An off-centre donor in a parabolic well

The confinement has ω_z = 0.25. In effective atomic units and without spin, H = ½p² + 0.03125(z − 1)² − 1/r. Enclose E, the lowest level with L_z = m = 1, in the 3D continuum.

Bounds, including intermediate ones, are rounded outwards (lower ones down, upper ones up), and each ε up to which W ≥ 0 is proved is rounded down. Gaps and percentages come from the printed numbers.

Expanded, H = H₀ − 1/r with H₀ = ½p² + 0.03125z² − 0.0625z + 0.03125. Its spectrum in the sector starts at E₀ = 0.5·0.25 = 0.125.

Dropping the harmonic terms leaves the Coulomb level n = 2, so E ≥ −1/8. Giving 0.43p² to the attraction puts its level n = 2 at −0.125/0.86. Then H₀ − 0.43p² starts at 0.125·√0.14 ≥ 0.0467. Together, E ≥ −0.0987. From above, the trial function r e^(−λr) with nℓ = 2p has ⟨H⟩ = 0.5λ² − 0.5λ + 0.03125 + (3/64)/λ², and λ = 0.74 gives E ≤ 0.0207.

To prove E ≥ ε, show that H − ε has no negative eigenvalue. For a share t of the kinetic energy, write H − ε = [t(p² + λ²)/2 − 1/r] + W. The bracket is diagonal in the Sturmians, which are Coulomb functions with the common exponent λ and ⟨1/r⟩ = 1. Its entries are tλn − 1, with n = radial nodes + ℓ + 1, so only the first few are negative. If W ≥ 0, then W ≥ WP(PWP)⁻¹PW for any projector P (Aronszajn), and with P on a few Sturmians that leaves a finite matrix. For one function φ, with w = ⟨s, Wφ⟩ on each Sturmian s, the determinant changes sign, so that one negative eigenvalue is lifted, if ⟨φ, Wφ⟩ + Σw²/(tλn − 1) < 0. Sturmians left out of a table have w = 0.

Take t = 0.52, λ = 0.8 and ε = −0.08. Then H₀ − 0.26p² starts at 0.125·√0.48 ≥ 0.086602. That is at least ε + tλ²/2 = 0.0864, so W ≥ 0. For the single Sturmian φ with nℓ = 2p,
  Wφ = [0.768/r − 0.20875 + 0.03125z² − 0.0625z]φ.
The table has each operator's element between s and φ at λ = 1. By scaling, w is their sum with the weights −0.20875/0.8 ≈ −0.26094, 0.03125/0.8³ ≈ 0.061035 and −0.0625/0.8² ≈ −0.097656, plus 0.768 for s = φ.
s (nℓ) | overlap | z² | z | w | tλn − 1 | w²/(tλn − 1)
2p | 2 | 3 | 0 | 0.4292 | −0.168 | −1.097
3p | −1 | −9/2 | 0 | −0.01372 | 0.248 | 7.6e-4
3d | 0 | 0 | 3 | −0.2930 | 0.248 | 0.3462
4p | 0 | 9√10/10 | 0 | 0.1737 | 0.664 | 0.04544
4d | 0 | 0 | −√6/2 | 0.1196 | 0.664 | 0.02154
4f | 0 | 8√15/5 | 0 | 0.3782 | 0.664 | 0.2154
5p | 0 | −3√5/10 | 0 | −0.04094 | 1.08 | 0.0016
5f | 0 | −2√30/5 | 0 | −0.1337 | 1.08 | 0.01655
The last column and ⟨φ, Wφ⟩ = 0.4292 add up to −0.020 < 0. That lifts the bracket's only negative entry, so E ≥ −0.08.

A mixture φ = Σ c·s does better, at t = 0.57, λ = 0.7 and ε = −0.062. Then H₀ − 0.285p² starts at 0.125·√0.43 ≥ 0.081967. That covers ε + tλ²/2 = 0.07765. With ⟨X⟩ for ⟨s, Xφ⟩ at λ = 0.7,
  w = ⟨s, Wφ⟩ = 0.301·n·c − 0.15175⟨1⟩ + 0.03125⟨z²⟩ − 0.0625⟨z⟩.
s (nℓ) | c | ⟨1⟩ | ⟨z²⟩ | ⟨z⟩ | w | tλn − 1 | w²/(tλn − 1)
2p | 8 | 21.43 | 56.85 | 6.122 | 2.958 | −0.202 | −43.32
3p | 1 | −7.143 | −69.97 | −9.184 | 0.3744 | 0.197 | 0.7116
3d | 1 | 4.2857 | 52.478 | 39.796 | −0.5947 | 0.197 | 1.795
4p | 0 | −2.259 | 24.89 | 5.808 | 0.7576 | 0.596 | 0.9630
4d | 0 | −1.750 | −64.27 | −7.498 | −1.274 | 0.596 | 2.723
4f | 0 | 0 | 99.37 | 12.65 | 2.315 | 0.596 | 8.992
5p | 0 | 0 | 7.823 | −1.369 | 0.3300 | 0.995 | 0.11
5d | 0 | 0 | 34.36 | −4.676 | 1.366 | 0.995 | 1.875
5f | 0 | 0 | −6.387 | −4.471 | 0.07984 | 0.995 | 0.0064
5g | 0 | 0 | 46.75 | 0 | 1.461 | 0.995 | 2.145
6p | 0 | 0 | −5.174 | 0 | −0.1617 | 1.394 | 0.019
6d | 0 | 0 | −7.013 | 0 | −0.2192 | 1.394 | 0.034
6f | 0 | 0 | −13.55 | 0 | −0.4234 | 1.394 | 0.13
6g | 0 | 0 | −14.784 | 0 | −0.4620 | 1.394 | 0.15
Here Σ cw = 23.44 and the last column sums to −23.67. Their total is negative, so E ≥ −0.062.

Now P takes all Sturmians with n ≤ N. The upper bound is Rayleigh–Ritz's in the same shells, with its own λ, and both are checked in interval arithmetic.
N | functions | λ | t | lower | upper | gap/binding | seconds, given λ
2 | 1 | 0.85 | 0.47 | −0.079 | 0.021 | 0.61 | 0.01
3 | 3 | 0.7 | 0.57 | −0.060 | −0.011 | 0.30 | 0.02
4 | 6 | 0.8 | 0.45 | −0.052 | −0.026 | 0.16 | 0.01
6 | 15 | 0.8 | 0.42 | −0.0420 | −0.0354 | 0.041 | 0.01
8 | 28 | 1 | 0.288 | −0.0390 | −0.03736 | 0.010 | 0.02
11 | 55 | 1.2 | 0.207 | −0.03802 | −0.037876 | 8.8e-4 | 0.02
15 | 105 | 1.2 | 0.2 | −0.037925 | −0.0379108 | 8.7e-5 | 0.03
21 | 210 | 1.5 | 0.136 | −0.03791308 | −0.037912854 | 1.4e-6 | 0.1
29 | 406 | 1.5 | 0.13 | −0.0379128947 | −0.0379128922 | 1.5e-8 | 0.2
The binding energy obeys 0.1629128922 ≤ E₀ − E ≤ 0.1629128947, and relative gaps use its lower end. The earlier lower bounds fall short of the best upper one by 53% (free atom), 37% (shared kinetic energy), 26% (one-function projection) and 15% (mixture).

Perturbation theory from −1/8 adds 7/32 at first order, and −0.4125 (ℓ = 1), −39/128 (ℓ = 2) and −0.65 (ℓ = 3) at second order. Its total, −1.27, is below the best lower bound by 756% of the binding energy.

Keeping only the lowest angular momenta, at N = 15 and the same λ, with t searched afresh:
max ℓ | its weight in ψ at N = 29 (uncertified) | lower | upper
1 | 0.8720 | −0.108 | 0.014
2 | 0.0611 | −0.068 | −0.015
3 | 0.0481 | −0.054 | −0.0281
4 | 0.0114 | −0.0437 | −0.0342
5 | 0.0044 | −0.0422 | −0.0357

At N = 15 and λ = 1.2, a small t leaves more Sturmians with tλn < 1, and a large t makes W ≥ 0 fail sooner:
t | 1/(tλ) | W ≥ 0 is proved up to ε = | lower
0.02 | 41.7 | 0.1093 | none found
0.05 | 16.7 | 0.0858 | none found
0.1 | 8.33 | 0.0465 | −0.037962
0.2 | 4.17 | −0.0322 | −0.037925
0.4 | 2.08 | −0.1912 | −0.192

The best Ritz function's moments (uncertified), with the first trial's in brackets, are ⟨1/r⟩ ≈ 0.289 (0.370), ⟨x² + y²⟩ ≈ 19.3 (11.0), ⟨z²⟩ ≈ 2.33 (2.74) and ⟨z⟩ ≈ 0.752 (0).

Other levels, bounded the same way:
sector | level | lower | upper | level − E ≥ | ≤
m = 0 | 1 | −0.44678 | −0.44677 | −0.40887 | −0.40885
m = 2 | 1 | 0.05174 | 0.05176 | 0.08965 | 0.08968

Varying the offset, which leaves E₀ the same:
offset | binding at least | at most
0.1 | 0.17094 | 0.17096
0.6 | 0.16802 | 0.16804
1 | 0.16291 | 0.16292
1.3 | 0.15772 | 0.15773